The minimal polynomial of six Majorana fermions with five couplings

The γᵢ are Hermitian, with γᵢγⱼ + γⱼγᵢ = 2δᵢⱼ, and act on 8 states, of both fermion parities. A string is a Hermitian product such as iγ₁γ₂, and squares to 1. Without writing a matrix, find the lowest eigenvalue E₀ of
  (a) H = 2iγ₄γ₅ + 3γ₁γ₂γ₃γ₄ − 3γ₂γ₃γ₄γ₆ + 2γ₂γ₃γ₅γ₆ + 3γ₂γ₄γ₅γ₆
  (b) H = 3iγ₄γ₅ − 2γ₁γ₂γ₃γ₄ − 3γ₂γ₃γ₄γ₆ − 4γ₂γ₃γ₅γ₆ − 2γ₂γ₄γ₅γ₆
  (c) H = iγ₄γ₅ + 3γ₁γ₂γ₃γ₄ − γ₂γ₃γ₄γ₆ − γ₂γ₃γ₅γ₆ − 3γ₂γ₄γ₅γ₆

Bounds are rounded outwards (lower ones down, upper ones up). Percentages come from the rounded numbers as printed, and are rounded up.

(a) In H², only commuting pairs leave cross terms:
  2(2iγ₄γ₅)(3γ₂γ₄γ₅γ₆) = −12iγ₂γ₆
  2(3γ₁γ₂γ₃γ₄)(2γ₂γ₃γ₅γ₆) = −12γ₁γ₄γ₅γ₆
  2(3γ₁γ₂γ₃γ₄)(3γ₂γ₄γ₅γ₆) = 18γ₁γ₃γ₅γ₆
Multiplying on,
  H² = 35 − 12iγ₂γ₆ − 12γ₁γ₄γ₅γ₆ + 18γ₁γ₃γ₅γ₆
  H³ = 106iγ₄γ₅ + 183γ₁γ₂γ₃γ₄ − 105γ₂γ₃γ₄γ₆ + 106γ₂γ₃γ₅γ₆ + 183γ₂γ₄γ₅γ₆ − 36iγ₃γ₄ + 24iγ₃γ₅ + 24iγ₁γ₆ + 36γ₁γ₂γ₃γ₅ + 54γ₁γ₂γ₄γ₅
  H⁴ = 1837 − 840iγ₂γ₆ − 840γ₁γ₄γ₅γ₆ + 1260γ₁γ₃γ₅γ₆

Try H⁴ = a + bH + cH² + dH³. Four of the coefficients require
  iγ₂γ₆: −12c = −840
  iγ₃γ₄: −36d = 0
  constant: a + 35c = 1837
  iγ₄γ₅: 2b + 106d = 0
The only solution is a = −613, b = 0, c = 70, d = 0, and it fits every string. No lower degree works, so the eigenvalues are exactly the roots of x⁴ − 70x² + 613. The largest x² is 35 + 6√17 ≈ 59.7386, so E₀ = −√(35 + 6√17).

For comparison, start from the uniform mixture with iγ₄γ₅ = iγ₂γ₆ = −1. With c = cos θ and s = sin θ, U = exp(iθG/2) has U†PU = cP + i·sPG if P anticommutes with G. Apply U in turn for
  G = γ₁γ₂γ₃γ₅, c₁ = 3/5, s₁ = 4/5
  G = iγ₃γ₅, c₂ = 12/13, s₂ = −5/13
  G = iγ₃γ₄, c₃ = 12/13, s₃ = −5/13
Only products of the fixed strings have nonzero means in the starting state, so ⟨iγ₄γ₅⟩ = −c₁c₂c₃ = −432/845, ⟨γ₁γ₂γ₃γ₄⟩ = −s₁c₂ = −48/65, ⟨γ₂γ₃γ₄γ₆⟩ = −s₂ = 5/13, ⟨γ₂γ₃γ₅γ₆⟩ = c₂s₃ = −60/169, ⟨γ₂γ₄γ₅γ₆⟩ = −c₂c₃ = −144/169. This gives ⟨H⟩ = 2·(−432/845) + 3·(−48/65) − 3·(5/13) + 2·(−60/169) + 3·(−144/169) = −6471/845 ≤ −7.6579. So −7.7291 ≤ E₀ ≤ −7.729, and that state misses at most 0.93% of E₀.

(b) The cross terms are
  2(3iγ₄γ₅)(−2γ₂γ₄γ₅γ₆) = 12iγ₂γ₆
  2(−2γ₁γ₂γ₃γ₄)(−4γ₂γ₃γ₅γ₆) = −16γ₁γ₄γ₅γ₆
  2(−2γ₁γ₂γ₃γ₄)(−2γ₂γ₄γ₅γ₆) = 8γ₁γ₃γ₅γ₆
Multiplying on,
  H² = 42 + 12iγ₂γ₆ − 16γ₁γ₄γ₅γ₆ + 8γ₁γ₃γ₅γ₆
  H³ = 150iγ₄γ₅ − 164γ₁γ₂γ₃γ₄ − 126γ₂γ₃γ₄γ₆ − 200γ₂γ₃γ₅γ₆ − 136γ₂γ₄γ₅γ₆ + 36iγ₃γ₄ + 48iγ₃γ₅ + 48iγ₁γ₆ + 48γ₁γ₂γ₃γ₅ + 24γ₁γ₂γ₄γ₅
  H⁴ = 2228 + 1008iγ₂γ₆ − 1344γ₁γ₄γ₅γ₆ + 672γ₁γ₃γ₅γ₆

Try H⁴ = a + bH + cH² + dH³. Four of the coefficients require
  iγ₂γ₆: 12c = 1008
  iγ₃γ₄: 36d = 0
  constant: a + 42c = 2228
  iγ₄γ₅: 3b + 150d = 0
The only solution is a = −1300, b = 0, c = 84, d = 0, which fits every string and gives x⁴ − 84x² + 1300. The largest x² is 42 + 4√29 ≈ 63.5407, so E₀ = −√(42 + 4√29).

For comparison, start from the uniform mixture with γ₁γ₂γ₃γ₄ = γ₂γ₃γ₅γ₆ = 1. Apply U in turn for
  G = iγ₁γ₆, c₁ = 15/17, s₁ = −8/17
  G = γ₂γ₃γ₄γ₆, c₂ = 15/17, s₂ = −8/17
  G = iγ₃γ₄, c₃ = 12/13, s₃ = 5/13
Then ⟨iγ₄γ₅⟩ = c₁s₂c₃ = −1440/3757, ⟨γ₁γ₂γ₃γ₄⟩ = c₁c₂ = 225/289, ⟨γ₂γ₃γ₄γ₆⟩ = −s₁ = 8/17, ⟨γ₂γ₃γ₅γ₆⟩ = c₁c₂c₃ = 2700/3757, ⟨γ₂γ₄γ₅γ₆⟩ = c₁c₂s₃ = 1125/3757. This gives ⟨H⟩ = 3·(−1440/3757) − 2·(225/289) − 3·(8/17) − 4·(2700/3757) − 2·(1125/3757) ≤ −7.5922. So −7.9713 ≤ E₀ ≤ −7.9712, and that state misses at most 4.8% of E₀.

(c) The cross terms are
  2(iγ₄γ₅)(−3γ₂γ₄γ₅γ₆) = 6iγ₂γ₆
  2(3γ₁γ₂γ₃γ₄)(−γ₂γ₃γ₅γ₆) = 6γ₁γ₄γ₅γ₆
  2(3γ₁γ₂γ₃γ₄)(−3γ₂γ₄γ₅γ₆) = −18γ₁γ₃γ₅γ₆
Multiplying on,
  H² = 21 + 6iγ₂γ₆ + 6γ₁γ₄γ₅γ₆ − 18γ₁γ₃γ₅γ₆
  H³ = 39iγ₄γ₅ + 123γ₁γ₂γ₃γ₄ − 21γ₂γ₃γ₄γ₆ − 39γ₂γ₃γ₅γ₆ − 123γ₂γ₄γ₅γ₆ + 6iγ₃γ₄ + 6iγ₃γ₅ − 6iγ₁γ₆ − 6γ₁γ₂γ₃γ₅ − 18γ₁γ₂γ₄γ₅
  H⁴ = 837 + 252iγ₂γ₆ + 252γ₁γ₄γ₅γ₆ − 756γ₁γ₃γ₅γ₆

Try H⁴ = a + bH + cH² + dH³. Four of the coefficients require
  iγ₂γ₆: 6c = 252
  iγ₃γ₄: 6d = 0
  constant: a + 21c = 837
  iγ₄γ₅: b + 39d = 0
The only solution is a = −45, b = 0, c = 42, d = 0, which fits every string and gives x⁴ − 42x² + 45. The largest x² is 21 + 6√11 ≈ 40.8997, so E₀ = −√(21 + 6√11).

For comparison, start from the uniform mixture with γ₁γ₂γ₃γ₄ = −1, γ₂γ₄γ₅γ₆ = 1. Apply U in turn for
  G = iγ₃γ₄, c₁ = 24/25, s₁ = −7/25
  G = γ₁γ₂γ₃γ₅, c₂ = 24/25, s₂ = −7/25
  G = iγ₁γ₆, c₃ = 40/41, s₃ = 9/41
Then ⟨iγ₄γ₅⟩ = s₂ = −7/25, ⟨γ₁γ₂γ₃γ₄⟩ = −c₂c₃ = −192/205, ⟨γ₂γ₃γ₄γ₆⟩ = c₂s₃ = 216/1025, ⟨γ₂γ₃γ₅γ₆⟩ = −s₁c₂c₃ = 1344/5125, ⟨γ₂γ₄γ₅γ₆⟩ = c₁c₃ = 192/205. This gives ⟨H⟩ = −7/25 + 3·(−192/205) − 216/1025 − 1344/5125 − 3·(192/205) ≤ −6.3724. So −6.3953 ≤ E₀ ≤ −6.3952, and that state misses at most 0.36% of E₀.